Spectral gap of a quantum graph with eleven vertices and 17 wires

The wires are AB, BD, BJ, CE, DF, FH, IJ of length 1; CI, EG, GH of length 2; AC, AD, BC, EK, FI, GI, HJ of length 4. The Hamiltonian is −d²/dx², with ψ continuous and outgoing slopes that add up to zero at each vertex, so λ₁ = 0. Bound the gap λ₂. How far does it fall when a wire is cut at its midpoint?

Bounds are rounded outwards (lower ones down, upper ones up). Percentages and ratios come from the printed bounds.

Cutting EK disconnects the graph, so rearrangement compares it only with an interval of the same length 41 (Nicaise): λ₂ ≥ π²/1681 ≥ 0.00587.

From above, take ψ linear on each wire, with A = −2, B = −2, C = 1, D = −2, E = 4, F = −2, G = 1, H = −2, I = −1, J = −2, K = 12.

wire | ℓ | ∫ψ′² | ∫ψ | ∫ψ²
AB | 1 | 0 | −2 | 4
AC | 4 | 9/4 | −2 | 4
AD | 4 | 0 | −8 | 16
BC | 4 | 9/4 | −2 | 4
BD | 1 | 0 | −2 | 4
BJ | 1 | 0 | −2 | 4
CE | 1 | 9 | 5/2 | 7
CI | 2 | 2 | 0 | 2/3
DF | 1 | 0 | −2 | 4
EG | 2 | 9/2 | 5 | 14
EK | 4 | 16 | 32 | 832/3
FH | 1 | 0 | −2 | 4
FI | 4 | 1/4 | −6 | 28/3
GH | 2 | 9/2 | −1 | 2
GI | 4 | 1 | 0 | 4/3
HJ | 4 | 0 | −8 | 16
IJ | 1 | 1 | −3/2 | 7/3
all | 41 | 171/4 | 1 | 374

With its mean removed, λ₂ ≤ (171/4)/(374 − 1²/41) = 123/1076 ≤ 0.1144.

On all such functions, ∫ψ′² − 0.111∫ψ² has the diagonal (1.167, 2.991, 1.593, 2.028, 1.491, 2.028, 0.954, 1.491, 1.593, 2.028, 0.102) and the off-diagonals −1.0185 for ℓ = 1, −0.537 for ℓ = 2 and −0.324 for ℓ = 4. Of its pivots 1.17, 2.10, 1.33, 0.969, 0.578, 0.714, 0.285, −3.71, 3.14, 3.14, 0.00096, one is negative, so these functions' gap exceeds 0.111. The rest of a general ψ vanishes at the vertices, adds its energy without a cross term, and costs at least π²/16. By Cauchy–Schwarz, 1/λ₂ ≤ 1/0.111 + 16/π², so λ₂ ≥ 0.09407. Dividing the wires into equal elements, the same two arguments give:

length | nodes | lower | upper | width/upper | time
1 | 35 | 0.09854 | 0.09955 | 1.0% | 3 ms
1/2 | 76 | 0.09868 | 0.09894 | 0.26% | 5 ms
1/4 | 158 | 0.098717 | 0.098780 | 0.064% | 20 ms
1/8 | 322 | 0.098725 | 0.098742 | 0.017% | 0.1 s

On a wire of length ℓ, a solution of energy k² is fixed by its end values, which allows an exact count. The number of levels below k² is Σ⌊kℓ/π⌋ plus the number of negative Gaussian pivots of the vertex matrix with diagonal Σ cot kℓ and off-diagonals −1/sin kℓ.

Here every kℓ is below π, so only the pivots count.

k | pivots, A to K | count
0.31421 | 3.73, 6.75, 4.23, 3.10, 1.88, 2.33, 1.03, −9.73, 10.5, 10.4, 7.4×10⁻⁶ | 1
0.31422 | 3.73, 6.75, 4.23, 3.10, 1.88, 2.33, 1.03, −9.74, 10.5, 10.4, −5.8×10⁻⁵ | 2

The count alone gives 0.0987279 ≤ λ₂ ≤ 0.0987343, and its lower bound is 17 times the first one.

A cut only removes a constraint, so it cannot raise λ₂. The same count is repeated for each wire that lies on a loop.

cut | trial ψ at its vertices | new λ₂ ≥ | new λ₂ ≤ | change of midpoint
AC | −2, 1 | 0.084353 | 0.084354 | −15%
BC | −2, 1 | 0.087670 | 0.087671 | −11%
CE | 1, 4 | 0.045217 | 0.045219 | −54%
EG | 4, 1 | 0.067177 | 0.067178 | −32%
GH | 1, −2 | 0.075719 | 0.075720 | −23%
CI | 1, −1 | 0.083536 | 0.083537 | −15%
GI | 1, −1 | 0.093301 | 0.093302 | −5.5%
FI | −2, −1 | 0.096863 | 0.096864 | −1.9%
IJ | −1, −2 | 0.091388 | 0.091389 | −7.4%
AB | −2, −2 | 0.098510 | 0.098511 | −0.22%
AD | −2, −2 | 0.098597 | 0.098598 | −0.14%
BD | −2, −2 | 0.096980 | 0.096982 | −1.8%
BJ | −2, −2 | 0.097180 | 0.097181 | −1.6%
DF | −2, −2 | 0.093975 | 0.093976 | −4.8%
FH | −2, −2 | 0.090600 | 0.090601 | −8.2%
HJ | −2, −2 | 0.098660 | 0.098661 | −0.07%

Among these, the largest fall is 54%, for CE.